Ground-state bootstrap of a loop of three Josephson junctions

Superconducting islands 1 and 2 and the ground, 0, are joined by the junctions 1–0 (two pairs at a time), 1–2 (two pairs at a time, flux phase π/2) and 2–0. A junction of the default area, 1, has capacitance C and Josephson energy 3, in units of e²/2C. H = 4nᵀc⁻¹n + V, where c is the capacitance matrix in units of C, nⱼ = −i ∂/∂φⱼ counts Cooper pairs, with no cut-off, and
  V = −3 cos φ₂ − 3 cos 2φ₁ + 3 sin(2φ₁ − 2φ₂).
Bound the ground energy E₀ on both sides.

Bounds are rounded outwards (lower ones down, upper ones up). Gaps and growth factors come from the printed numbers.

Here c = [2, −1; −1, 2], so the charging energy is (8n₁² + 8n₁n₂ + 8n₂²)/3. The ground state is invariant under φ₁ → φ₁ + π. For an angle θ, write i[H, θ] = 2κm with [θ, m] = i, and V′ = i[m, V]. The stationarity of m sin tθ is the recursion 2κt⟨m cos tθ m⟩ = ⟨V′ sin tθ⟩ − ½κt³⟨cos tθ⟩. For instance, at t = 1:
  θ = 2φ₁: κ = 32/3, m = 0.5n₁ + 0.25n₂, V′ = 0.75 sin φ₂ + 3 sin 2φ₁ + 1.5 cos(2φ₁ − 2φ₂)
    ⟨m cos θ m⟩ = (36 − 128⟨cos 2φ₁⟩ + 18⟨sin 2φ₂⟩ − 9⟨cos(2φ₁ + φ₂)⟩ + 9⟨cos(2φ₁ − φ₂)⟩ − 36⟨cos 4φ₁⟩ + 18⟨sin(4φ₁ − 2φ₂)⟩)/512
  θ = 2φ₁ − 2φ₂: κ = 32/3, m = 0.25n₁ − 0.25n₂, V′ = −0.75 sin φ₂ + 1.5 sin 2φ₁ + 3 cos(2φ₁ − 2φ₂)
    ⟨m cos θ m⟩ = (18⟨cos 2φ₂⟩ + 9⟨cos(2φ₁ − φ₂)⟩ − 128⟨cos(2φ₁ − 2φ₂)⟩ − 9⟨cos(2φ₁ − 3φ₂)⟩ − 18⟨cos(4φ₁ − 2φ₂)⟩ + 36⟨sin(4φ₁ − 4φ₂)⟩)/512
  θ = φ₂: κ = 8/3, m = 0.5n₁ + n₂, V′ = 3 sin φ₂ + 3 sin 2φ₁ − 3 cos(2φ₁ − 2φ₂)
    ⟨m cos θ m⟩ = (9 − 8⟨cos φ₂⟩ − 9⟨cos 2φ₂⟩ − 9⟨cos(2φ₁ + φ₂)⟩ + 9⟨cos(2φ₁ − φ₂)⟩ − 9⟨sin(2φ₁ − φ₂)⟩ + 9⟨sin(2φ₁ − 3φ₂)⟩)/32

For a real periodic F, H is the local energy ε = (H exp F)/exp F plus a positive form in the operators ∂ⱼ − ∂ⱼF. Take
  F = 0.57 cos φ₂ + 0.22 cos 2φ₁ − 0.22 sin(2φ₁ − 2φ₂)
  ∂₁F = −0.44 sin 2φ₁ − 0.44 cos(2φ₁ − 2φ₂)
  ∂₂F = −0.57 sin φ₂ + 0.44 cos(2φ₁ − 2φ₂)
  ε = (−7121 − 11100 cos φ₂ − 4900 cos 2φ₁ + 3249 cos 2φ₂ − 1936 sin 2φ₂ + 2508 cos(2φ₁ + φ₂) − 2508 cos(2φ₁ − φ₂) + 2508 sin(2φ₁ − φ₂) + 1936 cos 4φ₁ + 4900 sin(2φ₁ − 2φ₂) − 2508 sin(2φ₁ − 3φ₂) − 1936 sin(4φ₁ − 2φ₂) − 1936 cos(4φ₁ − 4φ₂))/7500
A sum of squares proves ε ≥ −3.4, so E₀ ≥ −3.4.

At level L, an operator O combines products of up to L of V's exponentials, and of up to L − 1 with one nⱼ. Every state has ⟨O†O⟩ ≥ 0, and the ground state is stationary and has ⟨O†[H, O]⟩ ≥ 0 too. The least and greatest ⟨H⟩ that they allow bound E₀, by exactly checked semidefinite duals. The gap is from the lower bound to the best trial energy, relative to the energy gained from V, −E₀ ≈ 2.11.

L | operators | lower, from ⟨O†O⟩ alone | lower | upper | gap | seconds
1 | 9 | −2.85 | −2.42 | none | 0.15 | 0.07
2 | 35 | −2.140 | −2.1156 | 1.74 | 0.0036 | 1

Trial states give E₀ ≤ −1.68 (a product state) and E₀ ≤ −2.1079 (all |nⱼ| ≤ 15). With constraints left out at level 2:

restriction | lower | distance from the best trial energy grows by
no exponential multiplies an nⱼ | −2.174 | ×8.6
⟨O†[H, O]⟩ ≥ 0 only at level 1, stationarity kept | −2.133 | ×3.3
no new operator uses 2φ₁ | −2.171 | ×8.2
no new operator uses 2φ₁ − 2φ₂ | −2.171 | ×8.2
no new operator uses φ₂ | −2.172 | ×8.3

The constraints bound other means too. The last two columns are uncertified.

mean of | certified at level 2, with ⟨H⟩ ≤ the trial energy | an optimum of ⟨O†O⟩ ≥ 0 at level 1 | product state
cos 2φ₁ | [0.284, 0.313] | 0.41 | 0.29
sin(2φ₁ − 2φ₂) | [−0.313, −0.284] | −0.41 | −0.043
cos φ₂ | [0.643, 0.675] | 0.63 | 0.65
n₁² | [0.330, 0.391] | 0.39 | 0.18
n₁n₂ | [−0.198, −0.163] | −0.20 | 0 within 10⁻⁴
cos(2φ₁ − 2φ₂) | [0.071, 0.092] | 0.063 | 0.056
n₂² | [0.418, 0.468] | 0.37 | 0.29

Second-order perturbation theory gives −2.531, which is provably too low. The harmonic approximation min V + ½Σω, with min V ≈ −8.394 and ω ≈ 6.69, 9.64, gives −0.229, which is provably too high.